Two strictly correlated electrons in a dot of 10 squares

In the continuous plane, the density ρ is constant on unit squares, listed with their lowest corners: A (2,0) 0.3, B (2,1) 0.3, C (2,2) 0.2, D (3,2) 0.1, E (1,3) 0.2, F (2,4) 0.1, G (0,5) 0.1, H (1,5) 0.1, J (2,5) 0.2, K (2,6) 0.4. Pairs at distance d repel with w = 1/√(d² + 1). V is the least mean repulsion of any plan, a joint distribution of the 2 positions with density ρ.

Bounds on V are rounded outwards (lower ones down, upper ones up), and the constant κ is rounded up. Gaps come from the printed numbers.

With ∫rρ = (4.6, 7.3) and ∫r²ρ ≈ 47.73, the mean d² of a pair is at most 2(47.73 − 74.45/2) ≈ 21.0, which would need a fixed centre of mass. As w is falling and convex in d², V ≥ 0.213.

A plan on cell centres becomes a continuous one, with the same distances, when all particles slide together across their cells. This one gives V ≤ 0.244:
probability | cells | d² | repulsion, rounded
0.1 | AE | 10 | 0.302
0.1 | AF | 16 | 0.243
0.1 | AJ | 25 | 0.196
0.1 | BH | 17 | 0.236
0.1 | BJ | 16 | 0.243
0.1 | BK | 25 | 0.196
0.2 | CK | 16 | 0.243
0.1 | DG | 18 | 0.229
0.1 | EK | 10 | 0.302

For a lower bound, take any plan and round each coordinate up or down at random, independently and without bias, to a mesh of spacing h. That adds a variance of h²/6 on average, so if w″ ≤ κ the repulsion rises by at most κh²/6 for each pair and axis, or κh²/3 in all. Here w″ peaks at d² = 1.5, and κ = 0.203 suffices. Whatever the plan, each cell's weight goes equally to its corners, giving node occupations m. So for any potential u on the nodes, the rounded plan costs at least the mesh bound, Σmu + min(repulsion − Σu), minimized over all their configurations. For h = 1, with an optimal u rounded:
y = 0, x = 2, 3: m = 0.075, 0.075; u = 0.021, 0.015
y = 1, x = 2, 3: m = 0.15, 0.15; u = 0.064, 0.061
y = 2, x = 2, 3, 4: m = 0.125, 0.15, 0.025; u = 0.107, 0.104, 0.064
y = 3, x = 1, 2, 3, 4: m = 0.05, 0.1, 0.075, 0.025; u = 0.136, 0.154, 0.147, 0.098
y = 4, x = 1, 2, 3: m = 0.05, 0.075, 0.025; u = 0.122, 0.139, 0.133
y = 5, x = 0, 1, 2, 3: m = 0.025, 0.05, 0.1, 0.075; u = 0.038, 0.076, 0.093, 0.09
y = 6, x = 0, 1, 2, 3: m = 0.025, 0.05, 0.175, 0.15; u = 0.001, 0.033, 0.05, 0.046
y = 7, x = 2, 3: m = 0.1, 0.1; u = 0.007, 0
Rounded down, Σmu is 0.1463 and the minimum is 0.0812, with particles at (3, 0) and (1, 4).

Finer meshes, with upper bounds from sliding plans across cells of side h (the best of which stands for V in gap/V), give
h | nodes | mesh bound | κh²/3, rounded up | V ≥ | V ≤ | gap/V | time
1 | 24 | 0.227 | 0.068 | 0.159 | 0.244 | 36% | 0.01 s
1/2 | 67 | 0.2323 | 0.0170 | 0.2153 | 0.2352 | 8.5% | 0.02 s
1/3 | 130 | 0.2327 | 0.0076 | 0.2251 | 0.2346 | 4.1% | 0.03 s
1/4 | 213 | 0.2332 | 0.0043 | 0.2289 | 0.2340 | 2.2% | 0.07 s
1/6 | 439 | 0.23338 | 0.00188 | 0.23150 | 0.23374 | 0.96% | 0.3 s
1/8 | 745 | 0.23344 | 0.00106 | 0.23238 | 0.23366 | 0.55% | 0.8 s

Averages over the finest plan (uncertified):
one electron in | its partner's position | distance
A, around (2.5, 0.5) | (2.2, 4.6) | 4.2
B, around (2.5, 1.5) | (2.3, 5.9) | 4.5
C, around (2.5, 2.5) | (2.1, 6.5) | 4.2
D, around (3.5, 2.5) | (0.7, 5.0) | 3.9
E, around (1.5, 3.5) | (2.9, 3.7) | 3.6
F, around (2.5, 4.5) | (2.3, 0.3) | 4.2
G, around (0.5, 5.5) | (3.3, 2.6) | 4.1
H, around (1.5, 5.5) | (2.9, 1.4) | 4.4
J, around (2.5, 5.5) | (2.4, 1.0) | 4.5
K, around (2.5, 6.5) | (2.2, 2.4) | 4.2